Which operators carry a lower bound: 3 electrons in 4 orbitals of H₂B···H···CH₂CH₃ with H1 1.17 Å from B and 2.38 Å from C5

The reacting complex H₂B···H···CH₂CH₃, with H1 1.17 Å from B and 2.38 Å from C5, in a straight line. We keep 3 electrons in 4 localized ROHF/6-31G orbitals of the doublet, and freeze the other 22. Filled in the mean field: 1 = σ(H1–B). Half filled: 2 = sp(C5). Empty: 3 = p(B), 4 = σ*(H1–B).

Let a_p and b_p remove an up and a down electron from orbital p, and E_pq = a_p†a_q + b_p†b_q. Then H = Σ h_pq E_pq + ½ Σ (pq|rs) (E_pq E_rs − δ_qr E_ps) is defined by these rounded integrals, with h_pq = h_qp and (pq|rs) = (qp|rs) = (rs|pq). Any others are set to zero. That can drop small repulsion integrals, apart from their mean field, which we add to h. With that and the rounding, this H is only a model of the active space. Energies are in millihartree.
h11 = −1426, h22 = −858, h33 = −816, h44 = −577, h12 = 5, h14 = −107, h24 = −35
(11|11) = 629, (11|22) = 233, (11|33) = 407, (11|44) = 588, (22|22) = 578, (22|33) = 163, (22|44) = 233, (33|33) = 481, (33|44) = 412, (44|44) = 593
(12|12) = 8, (13|13) = 34, (14|14) = 142, (24|24) = 9, (34|34) = 28
(11|12) = −36, (11|14) = 64, (11|24) = 22, (22|12) = 31, (22|14) = 41, (22|24) = −41, (33|12) = −29, (33|14) = −69, (33|24) = 26, (44|12) = −30, (44|14) = 70, (44|24) = 21
(12|14) = 9, (12|24) = −5, (13|23) = −5, (13|34) = −27, (14|24) = −10, (23|34) = 4

E₀ is the lowest energy of this finite-basis H for 3 electrons with total spin 1/2. ⟨H⟩ is linear in the moments γ_pq = ⟨E_pq⟩ and Γ(pq|rs) = ⟨E_pq E_rs⟩ − δ_qr γ_ps, the spin-free one- and two-electron reduced density matrices (RDMs). As H is real, we can take the state to be real, with γ_pq = γ_qp and Γ(pq|rs) = Γ(rs|pq) = Γ(qp|sr). Minimizing ⟨H⟩ over all values of the moments that meet a chosen set of necessary conditions is a semidefinite program, and gives a lower bound (the variational 2-RDM method, or bootstrap).

Our operators are the excitations E_pq, the triplet excitations M_pq = √6 b_p†a_q, the singlet pairs S_pq = b_q a_p + b_p a_q, the triplet pairs T_pq = √6 a_q a_p, the hole pairs S† and T†, and c_p = √2 a_p and c†. The square roots only clear fractions. Averaging a state over all directions of its spin leaves γ and Γ unchanged, so we always do so, for trial states too. Then γ and Γ determine the averages of our operators' products. Normal ordering gives
⟨E_pq†E_rs⟩ = δ_pr γ_qs + Γ(qp|rs)
⟨M_pq†M_rs⟩ = 3δ_pr γ_qs − Γ(qp|rs) − 2Γ(qs|rp)
⟨S_pq†S_rs⟩ = Γ(pr|qs) + Γ(ps|qr)
For holes, add 2δ_pq w_rs + 2δ_rs w_pq − δ_ps w_rq − δ_rq w_ps to each Γ(pq|rs), where w = δ − γ.

The N-representability conditions that we impose are:
- Sum rules, two for the number of electrons and one for the total spin: R = Σ γ_pp − 3, R_pq = Σ_r Γ(pq|rr) − 2γ_pq and V = Σ Γ(pq|qp) are zero.
- Box bounds: 0 ≤ γ_pp ≤ 2, 0 ≤ Γ(pp|qq) ≤ 4, and any other γ is within ±1 and Γ within ±2.
- ⟨A†A⟩ ≥ 0 for each single operator A above.
- The square O†O has ⟨O†O⟩ ≥ 0 for every real combination O of the operators in a chosen basis, so that their moment matrix ⟨A†B⟩ is positive semidefinite. It has a block for each type of operator, and the constant 1 counts as type E. Complete blocks give the P (S, T), Q (S†, T†) and G (E, M) conditions.

This H is small enough to diagonalize, so we do that first. To make a trial state, we take the main kets of the exact lowest state, and optimize and round their amplitudes. This trial state, which we don't normalize, gives an upper bound. In its kets, pq creates the singlet pair a_p†b_q† + a_q†b_p†, pp creates a_p†b_p†, and a lone p creates a_p†.
ψ = 200|11 2⟩ − 17|44 2⟩ − 7|33 2⟩ + 2|22 4⟩ − 2|44 1⟩
Its energy is U ≈ −2636.331, and its correlation energy, counted from its first ket, is 13.3. The orbitals hold 1.98, 1.00, 0.00 and 0.01 electrons, each rounded separately. By the gap we mean U minus the lower bound, and by a gain or loss a rise or fall of the lower bound. We also use E₀ to judge our progress and decide when to stop.

We start with all 73 operators in the basis. The bound is then −2636.554, and the gap is 0.223. Adding the T1 and T2 conditions as well, ⟨O†O + OO†⟩ ≥ 0 for every cubic O, would leave 0.117. The question is which of our operators the bound needs, if we let the gap grow to a limit of about 4.8. Choices are made before rounding, and ties or very near ties are broken arbitrarily. Gains, losses and computed bounds follow from the rounded gaps, so a very small gain or loss shows as zero. Moments, matrix entries, weights and other diagnostics are each rounded from unrounded values, so they can disagree in the last digits, or show as zero when small. Numbers are computed in floating point unless they are called proved. Proved bounds are rounded outwards, and the windows between them come from the printed numbers, as do percentages. By the minimizer we mean the optimal moments, taken near their analytic centre if they aren't unique.

Leaving aside the smallest blocks:
block | operators | gap without it | gap with no other block
E | 17 | 0.252 | 15.27
M | 16 | 0.856 | 52.7
S | 10 | 1.835 | 547
S† | 10 | 0.456 | 638
T | 6 | 0.246 | 2201
T† | 6 | 0.223 | 2100

The dual solution is a certificate: it writes ⟨H⟩ as the bound plus nonnegative terms, such as weighted squares. A term's slack is its value in ψ, so the slacks add up to the gap and show where the bound, or ψ, falls short. In a tight certificate, an operator's square can therefore have a large weight only if the operator nearly annihilates ψ. A certificate's split into squares isn't unique, so squares that we quote in different places can come from different splits.

These are some of the certificate's main squares:
weight | operator | slack
234 | E11 + E44 + 0.93 E33 − 2 + … | 0.025
197 | M14 − 0.17 M44 − 0.12 M11 + 0.1 M33 + … | 0.089
67 | S11† − 0.17 S12† + 0.09 S44† + 0.03 S33† + … | 0.026
41 | S33 + 0.47 S44 + 0.07 S11 + 0.07 S24 + … | 0.017
25 | S44 + 0.09 S11 + … | 0.001
The sum E11 + E44 counts the electrons in σ(H1–B) and σ*(H1–B) together, and that number fluctuates much less than its parts: its variance is 0.0051 in ψ, against 0.034 for E11 alone.
Since M14 takes an electron from the nearly empty σ*(H1–B), it nearly annihilates ψ, and its square averages to only 0.044 there.
To see why S11† and S44† go together, note that S11†|44 2⟩ = S44†|11 2⟩. These kets have amplitudes −17 and 200 in ψ, so they cancel in S11† + 0.085 S44†. Its square averages to 0.0053 in ψ, against 0.034 for S11† alone.

We first remove the whole of blocks T, T†, c and c†, which leaves a gap of 0.246. We then try removing each operator in turn, and drop E22, E23, M23, M33, S13†, S14†, S23† and S34†, which add little. That leaves a gap of 0.249. From here we remove one operator at a time. Removing an operator is like adding an infinite ε to its diagonal entry in the moment matrix. As ε grows, the bound falls at the rate Z, the operator's diagonal entry in the certificate's Gram matrix. But Z shrinks as other operators take over, at first over the range r = −Z/(dZ/dε). So Zr is a rough guide to the loss. It is usually too low, and far too low if the others can't take over fully. One extra solve gives Z and r for every operator, from the interior-point solver's Hessian on the central path at a barrier weight of gap/200. The first time, we try every removal by solving again. After that we try the four with the least Zr, five at random, and those that lost least when last tried. We take the one that loses least, and the tables show it with a random sample of the others that we tried.

Next we remove these, with the gap after each: S12† → 0.257; S24† → 0.263; E42 → 0.270.

With 42 operators left, the gap is 0.270. We try 13 removals, and show 8.
operator | Z | r | Zr | loss
E14 | 21 | 0.00026 | 0.005 | 0.108
E21 | 0.0076 | 0.94 | 0.007 | 0.010
E32 | 0.0094 | 0.63 | 0.006 | 0.013
E44 | 275 | 0.0028 | 0.77 | 1.494
S13 | 10 | 0.00053 | 0.005 | 13.29
S34 | 8.8 | 0.00044 | 0.004 | 0.589
S44 | 59 | 0.00049 | 0.029 | 1.066
S22† | 0.58 | 0.0041 | 0.002 | 0.181
We remove E21, which moves an electron from σ(H1–B) to sp(C5).

Next we remove these, with the gap after each: E32 → 0.293; S33† → 0.307.

With 39 operators left, the gap is 0.307. We try 12 removals, and show 7.
operator | Z | r | Zr | loss
E11 | 282 | 0.0076 | 2.1 | 2.654
E14 | 21 | 0.00034 | 0.007 | 0.186
E34 | 9.3 | 0.0086 | 0.080 | 0.054
M12 | 0.14 | 0.019 | 0.003 | 0.023
M32 | 0.0086 | 2.6 | 0.022 | 0.035
S13 | 10 | 0.00056 | 0.006 | 20.08
S22† | 2.2 | 0.0071 | 0.016 | 0.243
We remove M12, which moves an electron from sp(C5) to σ(H1–B) and flips its spin.
The new minimizer has γ24 = −0.005 (0.001 in ψ; coefficient −70 in ⟨H⟩, counting every term with this moment) and Γ(12|41) = 0.005 (0.000 in ψ; coefficient 18 in ⟨H⟩). For A = M14, B = M12 and C = M41,
⟨A†A⟩ = 3γ44 − 2Γ(11|44) − Γ(14|41) = 0.0444
⟨A†B⟩ = 3γ24 − 2Γ(11|24) − Γ(12|41) = −0.0080, ⟨B†B⟩ = 3γ22 − 2Γ(11|22) − Γ(12|21) = 0.023
⟨A†C⟩ = −3Γ(14|14) = 0.510, ⟨B†C⟩ = −3Γ(12|14) = 0.027, ⟨C†C⟩ = 3γ11 − 2Γ(11|44) − Γ(14|41) = 5.95
So O = A + 0.4B − 0.09C has ⟨O†O⟩ = −0.0039, against 0.0047 in ψ.

With 38 operators left, the gap is 0.330. We try 11 removals, and show 6.
operator | Z | r | Zr | loss
E14 | 16 | 0.00047 | 0.008 | 0.187
E24 | 1.6 | 0.0027 | 0.004 | 0.016
M43 | 28 | 0.0070 | 0.20 | 0.197
S44 | 47 | 0.00062 | 0.029 | 1.318
S22† | 2.5 | 0.0054 | 0.014 | 0.252
S44† | 0.015 | 0.65 | 0.010 | 0.019
We remove E24, which moves an electron from σ*(H1–B) to sp(C5).

Next we remove S44†, which leaves a gap of 0.359.

With 36 operators left, the gap is 0.359. We try 14 removals, and show 8.
operator | Z | r | Zr | loss
E34 | 8.5 | 0.0081 | 0.069 | 0.056
E41 | 0.11 | 0.057 | 0.006 | 0.107
M24 | 0.86 | 0.071 | 0.061 | 0.390
M32 | 0.010 | 2.9 | 0.029 | 0.040
M41 | 1.7 | 1.3 | 2.2 | 1.102
M44 | 20 | 0.00081 | 0.016 | 0.033
S12 | 0.073 | 1.2 | 0.088 | 0.196
S33 | 41 | 0.0082 | 0.34 | 1.392
We remove M44, which flips the spin in σ*(H1–B).
The new minimizer has Γ(12|41) = −0.004 (0.000 in ψ; coefficient 18 in ⟨H⟩) and Γ(44|44) = 0.0150 (0.0145 in ψ). For A = M44, B = M11 and C = M24,
⟨A†A⟩ = 3γ44 − 3Γ(44|44) = 0
⟨A†B⟩ = −Γ(11|44) − 2Γ(14|41) = −0.00006, ⟨B†B⟩ = 3γ11 − 3Γ(11|11) = 0.00168
⟨A†C⟩ = −3Γ(24|44) = −0.00092, ⟨B†C⟩ = −Γ(11|24) − 2Γ(12|41) = 0.0065, ⟨C†C⟩ = 3γ44 − 2Γ(22|44) − Γ(24|42) = 0.0264
So O = A − 0.7B + 0.2C has ⟨O†O⟩ = −0.00022, against 0.00032 in ψ.

With 35 operators left, the gap is 0.392. We try 16 removals, and show 6.
operator | Z | r | Zr | loss
E12 | 17 | 0.23 | 3.9 | 83.4
E41 | 0.10 | 0.064 | 0.006 | 0.096
E43 | 42 | 0.0044 | 0.18 | 0.075
M32 | 0.0082 | 2.9 | 0.024 | 0.034
M34 | 4.6 | 0.019 | 0.087 | 0.140
S11 | 0.50 | 0.44 | 0.22 | 1.199
We remove M32, which moves an electron from sp(C5) to p(B) and flips its spin.
The new minimizer has Γ(11|33) = 0.0012 (0.0000 in ψ) and Γ(13|23) = 0.019 (0.000 in ψ; coefficient −10 in ⟨H⟩). For A = M13, B = M31 and C = M32,
⟨A†A⟩ = 3γ33 − 2Γ(11|33) − Γ(13|31) = 0.00783
⟨A†B⟩ = −3Γ(13|13) = 0.2087, ⟨B†B⟩ = 3γ11 − 2Γ(11|33) − Γ(13|31) = 5.95
⟨A†C⟩ = −3Γ(13|23) = −0.056, ⟨B†C⟩ = 3γ12 − 2Γ(12|33) − Γ(13|32) = 0.00, ⟨C†C⟩ = 3γ22 − 2Γ(22|33) − Γ(23|32) = 3.00
So O = A − 0.035B + 0.02C has ⟨O†O⟩ = −0.00053, against 0.0012 in ψ.

With 34 operators left, the gap is 0.426. We try 11 removals, and show 7.
operator | Z | r | Zr | loss
E14 | 13 | 0.00045 | 0.006 | 2.182
E34 | 6.8 | 0.0067 | 0.046 | 0.051
E41 | 0.11 | 0.061 | 0.007 | 0.099
E43 | 35 | 0.0030 | 0.11 | 0.073
M31 | 0.058 | 2.9 | 0.17 | 0.293
S13 | 15 | 0.0010 | 0.015 | 20.09
S23 | 6.4 | 0.0012 | 0.008 | 36.2
We remove E34, which moves an electron from σ*(H1–B) to p(B).
The new minimizer has Γ(34|43) = −0.0019 (0.0000 in ψ; coefficient 28 in ⟨H⟩), γ33 = 0.0033, γ44 = 0.015 and Γ(34|34) = 0.0062. For O = E43 − 0.4 E34,
⟨O†O⟩ = [γ33 + Γ(34|43)] + 0.16[γ44 + Γ(34|43)] − 0.8Γ(34|34) = 0.00140 + 0.00210 − 0.00496 = −0.00146, against 0.00005 in ψ.

Next we remove these, with the gap after each: E43 → 0.499; M42 → 0.567; E13 → 0.730; E31 → 0.730.

With 29 operators left, the gap is 0.730. We try 10 removals, and show 6.
operator | Z | r | Zr | loss
M11 | 1.7 | 0.012 | 0.020 | 0.192
M31 | 0.11 | 4.2 | 0.46 | 0.380
S13 | 55 | 0.00017 | 0.009 | 20.15
S23 | 9.4 | 0.00088 | 0.008 | 36.2
S34 | 37 | 0.00025 | 0.009 | 16.08
S11† | 1.1 | 0.049 | 0.054 | 0.194
We remove M11, which flips the spin in σ(H1–B). That makes E14 matter more: its loss rises from 11.04 to 64.1.
The new minimizer has Γ(12|41) = 0.102 (0.00 in ψ; coefficient 18 in ⟨H⟩), γ11 = 1.982, γ44 = 0.016, Γ(11|11) = 1.980, Γ(11|24) = −0.104, Γ(22|44) = 0.01 and Γ(24|42) = −0.01. For O = M11 + 0.9 M24,
⟨O†O⟩ = [3γ11 − 3Γ(11|11)] + 0.81[3γ44 − 2Γ(22|44) − Γ(24|42)] − 1.8[Γ(11|24) + 2Γ(12|41)] = 0.006 + 0.031 − 0.180 = −0.143, against 0.018 in ψ.

With 28 operators left, the gap is 0.922. We try 12 removals, and show 6.
operator | Z | r | Zr | loss
E12 | 19 | 0.34 | 6.5 | 131.7
M22 | 0.059 | 9.2 | 0.54 | 1.328
M34 | 6.5 | 0.021 | 0.14 | 0.226
S34 | 39 | 0.00032 | 0.012 | 16.96
S11† | 1.1 | 0.058 | 0.064 | 0.202
S22† | 3.7 | 0.018 | 0.067 | 0.202
We remove S11†, which puts a singlet pair into σ(H1–B).
The new minimizer has Γ(12|12) = −0.065 (0.00 in ψ; coefficient 8 in ⟨H⟩), γ11 = 1.980, γ22 = 1.000, Γ(11|11) = 1.98 and Γ(22|22) = 0.00. For O = S22† + 0.9 S11†,
⟨O†O⟩ = [4 − 4γ22 + 2Γ(22|22)] + 0.81[4 − 4γ11 + 2Γ(11|11)] + 3.6Γ(12|12) = 0.00 + 0.03 − 0.23 = −0.20, against 0.028 in ψ.

Next we remove S22†, which leaves a gap of 1.124.

With 26 operators left, the gap is 1.124. We try 12 removals, and show 8.
operator | Z | r | Zr | loss
E14 | 166 | 0.0029 | 0.48 | 63.9
M13 | 62 | 0.015 | 0.93 | 0.496
M24 | 3.9 | 0.058 | 0.23 | 0.854
M34 | 6.8 | 0.022 | 0.15 | 0.235
M41 | 1.2 | 1.4 | 1.7 | 2.32
M43 | 26 | 0.015 | 0.39 | 0.279
S13 | 56 | 0.00028 | 0.016 | 20.18
S23 | 6.6 | 0.0022 | 0.015 | 37.0
We remove M34, which moves an electron from σ*(H1–B) to p(B) and flips its spin.
The new minimizer has Γ(33|44) = 0.0031 (0.0000 in ψ) and Γ(34|34) = 0.0081 (0.0059 in ψ; coefficient 28 in ⟨H⟩). For A = M43 and B = M34,
⟨A†A⟩ = 3γ33 − 2Γ(33|44) − Γ(34|43) = 0.0095
⟨A†B⟩ = −3Γ(34|34) = −0.0243, ⟨B†B⟩ = 3γ44 − 2Γ(33|44) − Γ(34|43) = 0.044
So O = A + 0.5B has ⟨O†O⟩ = −0.0038, against 0.00056 in ψ.

Next we remove these, with the gap after each: M43 → 1.403; M13 → 1.620; M31 → 1.620.

With 22 operators left, the gap is 1.620. We try 11 removals, and show 8.
operator | Z | r | Zr | loss
E41 | 2.0 | 0.47 | 0.94 | 2.48
M21 | 0.078 | 15 | 1.2 | 2.02
M22 | 0.066 | 9.0 | 0.59 | 1.41
M24 | 4.7 | 0.049 | 0.23 | 0.829
S14 | 108 | 0.0015 | 0.16 | 130.5
S22 | 61 | 0.083 | 5.1 | 195.1
S34 | 37 | 0.0026 | 0.10 | 125.1
S44 | 66 | 0.0048 | 0.32 | 78.9
We remove M24, which moves an electron from σ*(H1–B) to sp(C5) and flips its spin.
The new minimizer has γ24 = −1 (0.00 in ψ; coefficient −70 in ⟨H⟩), γ22 = 1.00, γ44 = 0.02, Γ(22|22) = 0.00, Γ(22|24) = 0.00, Γ(22|44) = 0.02 and Γ(24|42) = −0.01. For O = M24 + 0.6 M22,
⟨O†O⟩ = [3γ44 − 2Γ(22|44) − Γ(24|42)] + 0.36[3γ22 − 3Γ(22|22)] + 1.2[3γ24 − 3Γ(22|24)] = 0.03 + 1.08 − 3.60 = −2.49, against 1.1 in ψ.

With 21 operators left, the gap is 2.449. We try 11 removals, and show 6.
operator | Z | r | Zr | loss
1 | 984 | 0.0042 | 4.1 | 28.8
E11 | 248 | 0.017 | 4.2 | 54.0
M22 | 0.056 | 12 | 0.67 | 0.83
M41 | 0.78 | 1.2 | 0.94 | 1.57
S14 | 69 | 0.00066 | 0.046 | 169.0
S23 | 15 | 0.0016 | 0.024 | 44.2
We remove M22, which flips the spin in sp(C5).
The new minimizer has Γ(12|24) = 0.15 (0.00 in ψ; coefficient −10 in ⟨H⟩). For A = M14, B = M22 and C = M41,
⟨A†A⟩ = 3γ44 − 2Γ(11|44) − Γ(14|41) = 0.050
⟨A†B⟩ = −2Γ(12|24) − Γ(14|22) = −0.29, ⟨B†B⟩ = 3γ22 − 3Γ(22|22) = 2.99
⟨A†C⟩ = −3Γ(14|14) = 0.53, ⟨B†C⟩ = −2Γ(12|24) − Γ(14|22) = −0.29, ⟨C†C⟩ = 3γ11 − 2Γ(11|44) − Γ(14|41) = 5.92
So O = A + 0.1B − 0.1C has ⟨O†O⟩ = −0.019, against 0.032 in ψ.

With 20 operators left, the gap is 3.28. We try 11 removals, and show 8.
operator | Z | r | Zr | loss
M21 | 0.072 | 6.1 | 0.44 | 0.72
M41 | 0.67 | 1.1 | 0.74 | 0.91
S11 | 1.6 | 0.93 | 1.5 | 83.5
S13 | 39 | 0.0018 | 0.070 | 128.2
S23 | 22 | 0.0015 | 0.033 | 44.3
S33 | 123 | 0.078 | 10 | 265.8
S34 | 56 | 0.0012 | 0.067 | 132.5
S44 | 108 | 0.0060 | 0.65 | 117.8
We remove M21, which moves an electron from σ(H1–B) to sp(C5) and flips its spin.
The new minimizer has Γ(12|14) = −0.12 (−0.01 in ψ; coefficient 18 in ⟨H⟩). For A = M14, B = M21 and C = M41,
⟨A†A⟩ = 3γ44 − 2Γ(11|44) − Γ(14|41) = 0.047
⟨A†B⟩ = −3Γ(12|14) = 0.37, ⟨B†B⟩ = 3γ11 − 2Γ(11|22) − Γ(12|21) = 2.94
⟨A†C⟩ = −3Γ(14|14) = 0.53, ⟨B†C⟩ = −2Γ(11|24) − Γ(12|41) = −0.06, ⟨C†C⟩ = 3γ11 − 2Γ(11|44) − Γ(14|41) = 5.91
So O = A − 0.1B − 0.1C has ⟨O†O⟩ = −0.046, against 0.026 in ψ.

With 19 operators left, the gap is 4.00. We try 8 removals, and show 6.
operator | Z | r | Zr | loss
E41 | 3.0 | 0.68 | 2.0 | 4.22
M14 | 63 | 0.0095 | 0.60 | 0.20
M41 | 0.54 | 0.90 | 0.49 | 0.20
S13 | 43 | 0.0017 | 0.073 | 128.3
S14 | 34 | 0.0031 | 0.11 | 167.8
S23 | 30 | 0.0013 | 0.039 | 44.4
We remove M14, which moves an electron from σ*(H1–B) to σ(H1–B) and flips its spin.
The new minimizer has Γ(11|44) = 0.0030 (0.0002 in ψ) and Γ(14|14) = −0.175 (−0.169 in ψ; coefficient 142 in ⟨H⟩). For A = M14 and B = M41,
⟨A†A⟩ = 3γ44 − 2Γ(11|44) − Γ(14|41) = 0.039
⟨A†B⟩ = −3Γ(14|14) = 0.526, ⟨B†B⟩ = 3γ11 − 2Γ(11|44) − Γ(14|41) = 5.90
So O = A − 0.1B has ⟨O†O⟩ = −0.0072, against 0.0019 in ψ.

Next we remove M41, which leaves a gap of 4.20.

Every removal that we try now would take the gap past our limit, so we stop. A check of all the removals shows that the cheapest, of E41, would raise it to 8.23. We end with these 17 operators, for which the bound is −2640.53 and the gap is 4.20:
Complete blocks: S
Block E: 1, E11, E12, E14, E33, E41, E44

Losses don't add. Two operators that can stand in for each other lose more together than the sum, and two that need each other lose less. We try a random 40 of the 99 pairs that share an orbital or a block. These are the three that lose most relative to the sum, the two that lose least, and three more at random:
A | B | without A | without B | without both
E11 | E41 | 53.0 | 4.03 | 60.3
E11 | E44 | 53.0 | 33.0 | 55.1
E12 | S11 | 157.7 | 92.2 | 318
E14 | E41 | 112.9 | 4.03 | 421
E14 | S44 | 112.9 | 127.5 | 548
E41 | S11 | 4.03 | 92.2 | 387
E41 | S44 | 4.03 | 127.5 | 388
S22 | S24 | 305 | 330 | 384

For comparison, a greedy search upwards from an empty basis picks these, with the gap after each: E14 and E33 → 1731; E41 → 1468; S12†, S22† and S24† → 906; S11†, S14† and S33† → 580; S44† → 455; E24 → 374; the constant → 254.3; S13 and S34 → 145.3; E22 → 100.4; S23 → 75.1; E12 → 56.6.

For a proof in whole numbers, we take the conditions that we chose, and leave out operators or split blocks wherever that loses little. We then search for whole numbers near their sum-of-squares certificate for 10⟨H⟩, by lattice reduction and simulated annealing, having found nothing good enough for 4⟨H⟩. Each Gram matrix Z below is given by its lower triangle. It is positive semidefinite, since in Gaussian elimination every pivot is positive, and so Σ Z_AB ⟨A†B⟩ ≥ 0.

1: 9330
E11: −4703 2371
E44: −4248 2140 1953
E14: −386 216 121 1867
E33: −2644 1324 1214 −780 1206
E12: 1222 −620 −476 90 −516 692
E41: 35 −16 −15 172 −100 54 19
Pivots: 9330, 0.35, 14, 472, 2.9, 11, 0.07

S44: 2876
S33: 70 1037
S24: −5 20 708
S22: 23 0 −315 584
S14: 67 −135 −100 −25 152
S11: 269 85 18 20 −10 33
S12: −50 −25 −50 17 0 −8 6
Pivots: 2876, 1035, 708, 444, 108, 0.03, 0.18

S13: 958
S34: −270 898
S23: −50 40 618
Pivots: 958, 822, 615

Single squares, with |O|² = O†O: 1582|M44|² + 362|S22†|²
Sum rules: −5210 R + 1017 R11 + 552 R12 + 920 R14 + 1307 R22 + 440 R24 − 566 R33 + 315 R44 − 309 V
Subtract the averages of all these from 10⟨H⟩. For example, these coefficients of 10⟨H⟩ split as follows:
Γ(12|14): 180 = 108 (E) + 72 (S)
Γ(12|21): 80 = 692 (E) + 6 (S) − 618 (sum rules)
Γ(12|44): −600 = −952 (E) − 200 (S) + 552 (sum rules)
Γ(13|13): 340 = 340 (S)
Γ(14|14): 1420 = 344 (E) + 1076 (S)
Γ(14|24): −200 = −200 (S)
Γ(22|24): −820 = −1260 (S) + 440 (sum rules)
Γ(24|42): 90 = 708 (S) − 618 (sum rules)
Γ(34|34): 280 = 280 (S)
The remainder is −26408 + 13Γ(11|33) + 116Γ(11|44) + 271Γ(22|33) − 2Γ(24|24) + 1045Γ(33|44), which by the box bounds is at least −26412.
So E₀ ≥ −26412/10. The computed bound was −2640.53, so this shorter proof gives up 0.67.

With the trial state, we have proved −2641.20 ≤ E₀ ≤ −2636.33, a window of 4.87, or 37% of ψ's correlation energy. Our earlier diagonalization gave E₀ ≈ −2636.45, so the lower bound is off by 4.75 and the upper by 0.12.